Handy–Bessis bounds for the potential 2/r⁶ − 1/r⁵ − 3/r (four dimensions, ℓ = 0)

A particle in four dimensions has H = ½p² + V(r), with V = 2/r⁶ − 1/r⁵ − 3/r and ħ = m = 1. Its angular momentum is ℓ = 0. The continuous spectrum starts at 0. Bound the lowest level of this sector, E₀.

Bounds, including derived ones, are rounded outwards (lower ones down, upper ones up). Widths and widening factors come from the printed numbers.

The reduced radial function u obeys −0.5u″ + Uu = Eu, with U = 2r⁻⁶ − r⁻⁵ + 0.375r⁻² − 3r⁻¹, and vanishes at the origin faster than any power. The lowest state has no node, so μₜ = ∫rᵗu dr are the moments of a positive measure. For a test function h, (H − E)h = R with
  R = −0.5h″ + (−3r⁻¹ + 0.375r⁻² − r⁻⁵ + 2r⁻⁶ − E)h.
At E = E₀, ∫Ru dr = 0. Taking h = rᵗ for any integer t gives
  −Eμₜ − 3μₜ₋₁ − 0.125(2t + 1)(2t − 3)μₜ₋₂ − μₜ₋₅ + 2μₜ₋₆ = 0
With μ₀ = 1, in terms of E, μ₁, μ₋₁, μ₋₂, μ₋₃ and μ₋₄,
  μ₋₆ = (24 + 16E + 8Eμ₁ + 45μ₋₁ − 6μ₋₂ + 8μ₋₄)/32
  μ₋₇ = (24 + 16E + 8Eμ₁ + 45μ₋₁ + 32Eμ₋₁ + 90μ₋₂ + 20μ₋₃ + 8μ₋₄)/64
  μ₋₅ = (24 + 8Eμ₁ − 3μ₋₁ + 8μ₋₄)/16
  μ₋₈ = (24 + 16E + 8Eμ₁ + 45μ₋₁ + 32Eμ₋₁ + 90μ₋₂ + 64Eμ₋₂ + 212μ₋₃ + 176μ₋₄)/128

Their Hankel matrix must be positive, also when weighted by r. Where that fails, some h has R > 0, which the integral above forbids at E₀. At E = −1.1,
  h = r⁵ − 20r⁴ + 160r³ − 625r² + 1170r − 790 + 180r⁻¹
  h″ = 20r³ − 240r² + 960r − 1250 + 360r⁻³
  R = 1.1r⁵ − 25r⁴ + 226.375r³ − 1055r² + 2742r − 3989.375 + 3028.75r⁻¹ − 1036.25r⁻² + 832.5r⁻³ − 2420r⁻⁴ + 3130r⁻⁵ − 1760r⁻⁶ + 360r⁻⁷
R is positive for r > 0, with minimum 1.1 at r ≈ 1.65. As h > 0 too, the local energy E + R/h exceeds E, and E₀ > −1.1 (Barta).
At E = −0.95,
  h = r⁶ − 30r⁵ + 376r⁴ − 2500r³ + 9270r² − 18090r + 15590 − 6080r⁻¹ + 900r⁻²
  h″ = 30r⁴ − 600r³ + 4512r² − 15000r + 18540 − 12160r⁻³ + 5400r⁻⁴
  R = 0.95r⁶ − 31.5r⁵ + 432.575r⁴ − 3214.25r³ + 14191.5r² − 38434r + 63318.75 − 59765.75r⁻¹ + 28193.25r⁻² − 13170r⁻³ + 34267.5r⁻⁴ − 51770r⁻⁵ + 37260r⁻⁶ − 13060r⁻⁷ + 1800r⁻⁸
R is positive for r > 0, with minimum 1.9 at r ≈ 2.37. Here h changes sign at r ≈ 0.521 and 4.75. Kept only where h < 0, so that hR < 0, the test function is a trial state of energy below E, so E₀ < −0.95.
The table has the best bounds found as more moments are used, each with an exactly checked h. Diagonalization guides the search for E. The interval's width is relative to the first excitation energy in this sector, E₁ − E₀ ≈ 0.536.

moments | matrix size | E₀ | width | seconds
r⁻⁴ to r² | 4 | ≥ −2.75 | — | 0.02
r⁻⁵ to r³ | 5 | ≥ −1.57 | — | 0.02
r⁻⁶ to r⁴ | 6 | ≥ −1.57 | — | 0.02
r⁻⁷ to r⁵ | 7 | [−1.07, −0.39] | 1.3 | 0.05
r⁻⁸ to r⁶ | 8 | [−1.07, −0.961] | 0.20 | 0.07
r⁻⁹ to r⁷ | 9 | [−0.993, −0.961] | 0.060 | 0.09
r⁻¹¹ to r⁹ | 11 | [−0.9864, −0.9836] | 0.0052 | 0.1
r⁻¹³ to r¹¹ | 13 | [−0.98535, −0.9845] | 0.0016 | 0.2
r⁻¹⁵ to r¹³ | 15 | [−0.985167, −0.985120] | 8.8×10⁻⁵ | 0.3
r⁻¹⁷ to r¹⁵ | 17 | [−0.985161, −0.9851506] | 1.9×10⁻⁵ | 0.4
r⁻²¹ to r¹⁹ | 21 | [−0.98515507, −0.98515487] | 3.7×10⁻⁷ | 0.6

With moments from r⁻⁹ to r⁷: leaving out the matrix weighted by r widens the interval to [−1.14, −0.961], by a factor of 5.6.

Let E* be the lowest level for ℓ = 1. With test functions h,
  R = −0.5h″ + (−3r⁻¹ + 1.875r⁻² − r⁻⁵ + 2r⁻⁶ − E)h
  −Eμₜ − 3μₜ₋₁ − 0.125(2t + 3)(2t − 5)μₜ₋₂ − μₜ₋₅ + 2μₜ₋₆ = 0
  μ₋₆ = (24 + 16E + 8Eμ₁ + 33μ₋₁ − 30μ₋₂ + 8μ₋₄)/32
  μ₋₇ = (24 + 16E + 8Eμ₁ + 33μ₋₁ + 32Eμ₋₁ + 66μ₋₂ − 28μ₋₃ + 8μ₋₄)/64
  μ₋₅ = (24 + 8Eμ₁ − 15μ₋₁ + 8μ₋₄)/16
At E = −0.7,
  h = r⁵ − 30r⁴ + 360r³ − 2070r² + 5400r − 4270 + 1100r⁻¹
  h″ = 20r³ − 360r² + 2160r − 4140 + 2200r⁻³
  R = 0.7r⁵ − 24r⁴ + 333.875r³ − 2405.25r² + 9585r − 21001.25 + 23737r⁻¹ − 11726.25r⁻² + 3752.5r⁻³ − 9540r⁻⁴ + 15070r⁻⁵ − 9640r⁻⁶ + 2200r⁻⁷
R is positive for r > 0, with minimum 1.3 at r ≈ 2.16. Also h > 0, so E* > −0.7.
At E = −0.2,
  h = r⁵ − 60r⁴ + 1200r³ − 7600r² − 5000r + 10000 + 2000r⁻¹
  h″ = 20r³ − 720r² + 7200r − 15200 + 4000r⁻³
  R = 0.2r⁵ − 15r⁴ + 411.875r³ − 4872.5r² + 20450r + 10349 − 38913r⁻¹ + 11430r⁻² + 11750r⁻³ − 10200r⁻⁴ − 20000r⁻⁵ + 18000r⁻⁶ + 4000r⁻⁷
R is positive for r > 0, with minimum 410 at r ≈ 13.7. Here h changes sign at r ≈ 1.03 and 15.1, so E* < −0.2.
Moments from r⁻²¹ to r¹⁹ put E* in [−0.64614802, −0.646147821], and E* − E₀ in [0.339006850, 0.339007249].